Solvable potentials from below for a well between two plateaus

(a) A particle on the line has H = −d²/dx² + V with V = −4 tanh³x + 36 tanh²x + 2 tanh x (ħ²/2m = 1). E₀ < E₁ < … are its levels. Bound the first levels from below, each by its own solvable potential, and enclose the spacing E₁ − E₀.
(b) As in (a), with V = −4 tanh³x + 36 tanh²x + 9 tanh x.

Bounds are rounded outwards (lower ones down, upper ones up). Percentages and bounds on E₁ − E₀ come from the rounded numbers as printed.

(a) Put t = tanh x ∈ (−1, 1), so that t′ = 1 − t² and V = −4t³ + 36t² + 2t, which tends to 38 on the left and 34 on the right.

By the min–max principle, V ≥ V₀ + C everywhere puts each level at least C above the matching level of V₀. The best V₀ can differ for each n.

Level n = 0. The Rosen–Morse potential V₀ = 806t²/25 + 39t/25 has levels eₙ = 806/25 − (26/5 − n)² − (1521/2500)/(26/5 − n)² while 26/5 − n > √78/10, and a continuum from 767/25. Since
  V − V₀ + 1/50 = −4t³ + 94t²/25 + 11t/25 + 1/50 = (t + 1/20)²(1303/316 − 4t) + (289/7900)(t + 35/68)² ≥ 0
min–max gives E₀ ≥ 2071/400 − 1/50 = 2063/400.

Level n = 1. The Rosen–Morse potential V₀ = 304t²/9 has levels eₙ = 304/9 − (16/3 − n)² while 16/3 − n > 0, and a continuum from 304/9. Since
  V − V₀ + 1/3 = −4t³ + 20t²/9 + 2t + 1/3 = (t + 1/4)²(49/12 − 4t) + (5/36)(t + 3/4)² ≥ 0
min–max gives E₁ ≥ 15 − 1/3 = 44/3.

Level n = 2. The Rosen–Morse potential V₀ = 143t²/4 − 11t/10 has levels eₙ = 143/4 − (11/2 − n)² − (121/400)/(11/2 − n)² while 11/2 − n > √55/10, and a continuum from 693/20. Since
  V − V₀ + 41/40 = −4t³ + t²/4 + 31t/10 + 41/40 = (t + 1/2)²(41/10 − 4t) + 3t²/20 ≥ 0
min–max gives E₂ ≥ 115029/4900 − 41/40 = 220013/9800.

Upper bounds. The eigenvalues of H on any two-dimensional subspace, its Ritz values, lie above E₀ and E₁ in turn. Take φ = (sech x)^(9/2) and the orthogonal χ = tφ. Matrix elements are taken as (g, Hh) = ∫(g′h′ + Vgh). Averaging over the normalized φ², (n + 9)⟨tⁿ⁺¹⟩ = n⟨tⁿ⁻¹⟩, so ⟨t⟩ = 0, ⟨t²⟩ = 1/10, ⟨t³⟩ = 0, ⟨t⁴⟩ = 1/40 and ⟨t⁵⟩ = 0. Then
  (φ, Hφ) = ⟨−4t³ + 225t²/4 + 2t⟩ = 45/8
  (φ, Hχ) = ⟨−4t⁴ + 243t³/4 + 2t² − 9t/2⟩ = −1/10 + 1/5 = 1/10
  (χ, Hχ) = ⟨−4t⁵ + 265t⁴/4 + 2t³ − 11t² + 1⟩ = 53/32 − 11/10 + 1 = 249/160
  ‖χ‖² = ⟨t²⟩ = 1/10
The Ritz values solve (E − 45/8)(E − 249/16) = 1/10, so E₀ ≤ 339/32 − √((159/32)² + 1/10) < 5.62 and E₁ ≤ 339/32 + √((159/32)² + 1/10) < 15.58.

So 5.15 ≤ E₀ ≤ 5.62 and 14.66 ≤ E₁ ≤ 15.58, which gives 9.04 ≤ E₁ − E₀ ≤ 10.43. Numerically (not certified) the levels are 5.510, 15.567 and 23.587, so the lower bounds 5.15, 14.66 and 22.45 miss by 3.6%, 9.0% and 11% of the first spacing.

(b) Put t = tanh x ∈ (−1, 1), so that t′ = 1 − t² and V = −4t³ + 36t² + 9t, which tends to 31 on the left and 41 on the right.

Level n = 0. The Rosen–Morse potential V₀ = 304t²/9 + 64t/9 has levels eₙ = 304/9 − (16/3 − n)² − (1024/81)/(16/3 − n)² while 16/3 − n > 4√2/3, and a continuum from 80/3. Since
  V − V₀ + 7/24 = −4t³ + 20t²/9 + 17t/9 + 7/24 = (t + 1/4)²(38/9 − 4t) + (1/36)(t + 1) ≥ 0
min–max gives E₀ ≥ 44/9 − 7/24 = 331/72.

Level n = 1. The Rosen–Morse potential V₀ = 143t²/4 + 99t/16 has levels eₙ = 143/4 − (11/2 − n)² − (9801/1024)/(11/2 − n)² while 11/2 − n > 3√22/8, and a continuum from 473/16. Since
  V − V₀ + 15/16 = −4t³ + t²/4 + 45t/16 + 15/16 = (1 − t)[4(t + 15/32)² + 15/256] ≥ 0
min–max gives E₁ ≥ 3847/256 − 15/16 = 3607/256.

Level n = 2. The Rosen–Morse potential V₀ = 924t²/25 + 28t/5 has levels eₙ = 924/25 − (28/5 − n)² − (196/25)/(28/5 − n)² while 28/5 − n > √70/5, and a continuum from 784/25. Since
  V − V₀ + 39/25 = −4t³ − 24t²/25 + 17t/5 + 39/25 = (1 − t)[4(t + 31/50)² + 14/625] ≥ 0
min–max gives E₂ ≥ 1895/81 − 39/25 = 44216/2025.

Upper bounds. Take φ = e^(−3x/4) (sech x)^(9/2) and the orthogonal χ = (t + 1/6)φ. Averaging over the normalized φ², (n + 9)⟨tⁿ⁺¹⟩ = n⟨tⁿ⁻¹⟩ − (3/2)⟨tⁿ⟩, so ⟨t⟩ = −1/6, ⟨t²⟩ = 1/8, ⟨t³⟩ = −25/528, ⟨t⁴⟩ = 157/4224 and ⟨t⁵⟩ = −2071/109824. Then
  (φ, Hφ) = ⟨−4t³ + 225t²/4 + 63t/4 + 9/16⟩ = 25/132 + 225/32 − 21/8 + 9/16 = 5447/1056
  (φ, Hχ) = ⟨−4t⁴ + 721t³/12 + 207t²/8 − 21t/16 − 21/32⟩ = −157/1056 − 18025/6336 + 207/64 + 7/32 − 21/32 = −623/3168
  (χ, Hχ) = ⟨−4t⁵ + 779t⁴/12 + 673t³/18 − 27t²/8 − 19t/8 + 49/64⟩ = 2071/27456 + 122303/50688 − 16825/9504 − 27/64 + 19/48 + 49/64 = 2881361/1976832
  ‖χ‖² = ⟨t² + t/3 + 1/36⟩ = 1/8 − 1/18 + 1/36 = 7/72
The Ritz values solve (E − 5447/1056)(E − 411623/27456) = 55447/139392, so E₀ ≤ 16765/1664 − √((270001/54912)² + 55447/139392) < 5.12 and E₁ ≤ 16765/1664 + √((270001/54912)² + 55447/139392) < 15.04.

So 4.59 ≤ E₀ ≤ 5.12 and 14.08 ≤ E₁ ≤ 15.04, which gives 8.96 ≤ E₁ − E₀ ≤ 10.45. Numerically (not certified) the levels are 4.987, 15.023 and 22.942, so the lower bounds 4.59, 14.08 and 21.83 miss by 4.0%, 9.4% and 11% of the first spacing.